Delsarte–Yudin bounds for 79 particles on the sphere S² with the soft-core repulsion 1/(1 + (r/0.6)³)

N = 79 classical particles lie on the unit sphere in ℝ³, and r is the chord between two. The energy E sums 1/(1 + (r/0.6)³) over all 3081 pairs, and E₀ is its minimum. Particles may coincide.

Bounds are rounded outwards (lower ones down, upper ones up). Gaps and the slack on the trial come from the printed bounds.

Write 1/(1 + (r/0.6)³) as f(t), with t = x·y = 1 − r²/2. The zonal polynomials of S² are P₁ = t, P₂ = (3t² − 1)/2, P₃ = (5t³ − 3t)/2, P₄ = (35t⁴ − 30t² + 3)/8, P₅ = (63t⁵ − 70t³ + 15t)/8, … By the addition theorem, each structure factor S_k = 1 + (2/79) Σ_pairs P_k(t) is a sum of squares. For h = Σ c_k P_k,
E = 3120.5 c₀ − 39.5 h(1) + Σ_pairs (f − h) + 39.5 Σ_(k≥1) c_k S_k,
so E₀ ≥ 3120.5 c₀ − 39.5 h(1) if h ≤ f and c₁, c₂, … ≥ 0. Numerically f = 0.164 + 0.281 P₁ + 0.253 P₂ + 0.179 P₃ + 0.106 P₄ + 0.0521 P₅ + 0.0178 P₆ − 0.000683 P₇ − 0.00864 P₈ − 0.0106 P₉ + … The negative P₇ term rules out h = f.

Linear programs find h, and interval arithmetic proves h ≤ f. The dual optimum (uncertified) gives a particle w partners at each contact point t, and its first negative S_k shows the least degree worth trying next.
degree | t (w) with w ≥ 0.01 | f(t) | lower bound | next S_k ≤ −0.002 (k ≤ 30) | seconds
1 | −0.013 (78) | 0.07 | 214 | S₂ = −38 | 0.07
2 | −1 (19.5), 0.316 (58.5) | 0.026, 0.119 | 295 | S₃ = −42 | 0.08
3 | −0.583 (39), 0.556 (39) | 0.037, 0.205 | 373.5 | S₄ = −29 | 0.05
4 | −1 (8.7), −0.3 (39.9), 0.667 (29.4) | 0.026, 0.049, 0.284 | 416.7 | S₅ = −30 | 0.09
5 | −0.778 (21.6), −0.015 (34.6), 0.75 (21.8) | 0.031, 0.069, 0.379 | 447.6 | S₆ = −23 | 0.1
7 | −0.913 (8.9), −0.53 (20.9), 0.084 (25.9), 0.685 (19.7), 1 (2.6) | 0.028, 0.039, 0.08, 0.302, 1 | 460.72 | S₁₀ = −8.3 | 0.08
10 | −1 (1.9), −0.85 (9.2), −0.497 (19.4), 0.094 (25.4), 0.687 (19.5), 1 (2.6) | 0.026, 0.029, 0.04, 0.081, 0.304, 1 | 460.76 | S₁₁ = −11 | 0.1
14 | −0.975 (4.4), …, −0.058 (15.3), 0.168 (13.5), 0.682 (19.5), 1 (2.7) | 0.027, …, 0.066, 0.091, 0.299, 1 | 460.91 | S₂₀ = −0.31 | 0.1
30 | −0.976 (4.3), …, −0.001 (5.1), 0.171 (12.6), 0.682 (19.6), 1 (2.7) | 0.027, …, 0.071, 0.092, 0.299, 1 | 460.91 | – | 0.2

The best of 300 descents puts the particles on 24 sites, to within r = 0.02: 7 sites holding 4 and 17 sites holding 3. Between sites t runs from −0.983 to 0.781. Its S_k start 0.00058, 0.0027, 0.0059, 0.0098, 0.049, 0.15, 0.59, 8.9, 12. Its verified energy gives 460.91 ≤ E₀ ≤ 461.98. Random positions average 505.33, so the correlation energy (the amount that the upper bound saves) is 43.35. Relative to the correlation energy, the gap is 572% at degree 1, 385% at 2, 204% at 3, 104% at 4, 33% at 5, 2.9% at 7, 2.8% at 10, 2.5% at 14 and 2.5% at 30.

A short certificate is exactly
h = 0.16026 + 0.2716 P₁ + 0.2403 P₂ + 0.1662 P₃ + 0.0958 P₄ + 0.0456 P₅ + 0.0166 P₆ + 0.0036 P₇,
with h ≤ f proved on 29 subintervals. It has h(1) = 0.99996 against f(1) = 1, so E₀ ≥ 460.59. Its slack on the trial is 1.39. From unrounded values, the S_k supply 27.5% of that, including S₃ (2.8%), S₄ (2.7%), S₅ (6.4%), S₆ (7.3%) and S₇ (6.0%). The table shares out the rest, assigning the trial's pairs to the nearest local minimum of f − h.
t | P₁, P₂, P₃, P₄, P₅, P₆, P₇ | f | h | pairs | share of slack
−0.916 | −0.916, 0.759, −0.547, 0.309, −0.071, −0.138, 0.296 | 0.02799 | 0.02788 | 409 | 4.5%
−0.504 | −0.504, −0.119, 0.436, −0.295, −0.081, 0.321, −0.231 | 0.03976 | 0.03976 | 772 | 3.0%
0.077 | 0.077, −0.491, −0.114, 0.353, 0.14, −0.274, −0.16 | 0.07929 | 0.07924 | 1063 | 18.2%
0.684 | 0.684, 0.202, −0.226, −0.422, −0.339, −0.073, 0.197 | 0.30066 | 0.30062 | 744 | 46.5%
1 | 1, 1, 1, 1, 1, 1, 1 | 1.00000 | 0.99996 | 93 | 0.3%

The same h gives E₀ ≥ 0.08013N² − 0.49998N for every N.
N | lower | trial's sites × occupancy | upper
77 | 436.59 | 6×4 + 17×3 + 1×2 | 438.04
78 | 448.51 | 10×4 + 12×3 + 1×2 | 450.03
79 | 460.59 | 7×4 + 17×3 | 461.98
80 | 472.83 | 11×4 + 12×3 | 474.14
81 | 485.23 | 12×4 + 11×3 | 486.69

Must particles come close? If all pairs have r ≥ r₀, h ≤ f is only needed there, and degree 30 gives E ≥ 461.00 for r₀ = 0.02, E ≥ 461.41 for r₀ = 0.05 and E ≥ 462.78 for r₀ = 0.1. The last exceeds the upper bound, so every ground state has a pair with r < 0.1.